A two-dimensional donor in a magnetic field: moment bounds

In effective atomic units H = ½(p + A)² − 1/r in the continuum plane, with A_φ = 2r and no spin. Enclose E, the lowest level that goes as e^(imφ) with m = −3.

Bounds are rounded outwards (lower ones down, upper ones up). Gaps and percentages come from the printed numbers.

The radial potential is 4.5/r² − 1/r − 6 + 2r². Without the charge, the lowest radial function is g = r³ exp(−r²), at 2. Write E = 2 − b. Then b > 0, and dropping the r² term gives b ≤ 394/49.

The true radial function ψ is positive, so μⱼ = ∫rʲgψ dr are moments of a positive measure. Testing the equation against rʲg gives (b + 2j)μⱼ₊₁ = μⱼ + ½j(j + 6)μⱼ₋₁. From μ₀ = 1,
  μ₁ = 1/b
  μ₂ = (μ₁ + (7/2)μ₀)/(b + 2) = (2 + 7b)/[2b(2 + b)]
  μ₃ = (μ₂ + 8μ₁)/(b + 4) = (34 + 23b)/[2b(2 + b)(4 + b)]
  μ₄ = (μ₃ + (27/2)μ₂)/(b + 6) = (284 + 856b + 189b²)/[4b(2 + b)(4 + b)(6 + b)]
  μ₅ = (μ₄ + 20μ₃)/(b + 8) = (8444 + 7736b + 1109b²)/[4b(2 + b)(4 + b)(6 + b)(8 + b)]
  μ₆ = (μ₅ + (55/2)μ₄)/(b + 10) = (141848 + 407732b + 132458b² + 10395b³)/[8b(2 + b)(4 + b)(6 + b)(8 + b)(10 + b)]

So every Hankel determinant of the moments is positive. Each is cleared of positive factors here, and solved within the interval left so far.
  μ₀μ₂ − μ₁²: −4 + 7b² > 0, so b ≥ 0.75592.
  μ₁μ₃ − μ₂²: 120 + 44b − 178b² − 49b³ > 0, so b ≤ 0.84644.
  3×3, from μ₀ to μ₄: 800 − 1008b − 4352b² + 296b³ + 4722b⁴ + 2105b⁵ + 245b⁶ > 0, so b ≥ 0.79301.
  3×3, from μ₁ to μ₅: 983360 + 1678912b − 276464b² − 2161520b³ − 1953620b⁴ − 737380b⁵ − 122361b⁶ − 7301b⁷ > 0, so b ≤ 0.79622.
  4×4, from μ₀ to μ₆: 683156480 + 2511524864b + 839274240b² − 6424562688b³ − 7850029440b⁴ + 558985600b⁵ + 6383103136b⁶ + 4983404800b⁷ + 1915299620b⁸ + 422545620b⁹ + 54207015b¹⁰ + 3751692b¹¹ + 108045b¹² > 0, so b ≥ 0.79460.

To illustrate, take b a little off the final result. At b = 0.78, μ₁ to μ₄ are 1.28205, 1.72016, 2.50556 and 3.79465, and the matrix from μ₀ has pivots 1.00, 0.0765 and −0.34. At b = 0.8, μ₁ to μ₅ are 1.25000, 1.69643, 2.43676, 3.72626 and 5.96152, and the matrix from μ₁ has pivots 1.25, 0.134 and −0.096. So both are excluded.

Exact root isolation continues this, with abs(b) taken at the last upper bound:
last moment | degree in b | b ≥ | b ≤ | gap/abs(b) | seconds
μ₂ | 2 | 0.7 | 8.1 | 9.3 | <0.001
μ₃ | 3 | 0.755 | 0.847 | 0.12 | 0.001
μ₄ | 6 | 0.793 | 0.847 | 0.068 | 0.003
μ₅ | 7 | 0.7930 | 0.7963 | 0.0042 | 0.004
μ₆ | 12 | 0.7946 | 0.7963 | 0.0021 | 0.006
μ₇ | 14 | 0.79460 | 0.79475 | 1.9e-4 | 0.007
μ₈ | 20 | 0.794677 | 0.794744 | 8.4e-5 | 0.01
μ₉ | 22 | 0.7946773 | 0.7946846 | 9.2e-6 | 0.01
μ₁₀ | 30 | 0.7946813 | 0.7946846 | 4.2e-6 | 0.04
μ₁₁ | 33 | 0.79468131 | 0.79468172 | 5.2e-7 | 0.05
So 1.20531828 ≤ E ≤ 1.20531869. First-order theory gives b ≈ √2·Γ(7/2)/Γ(4) ≈ 0.7833, which understates the binding by 1.4%.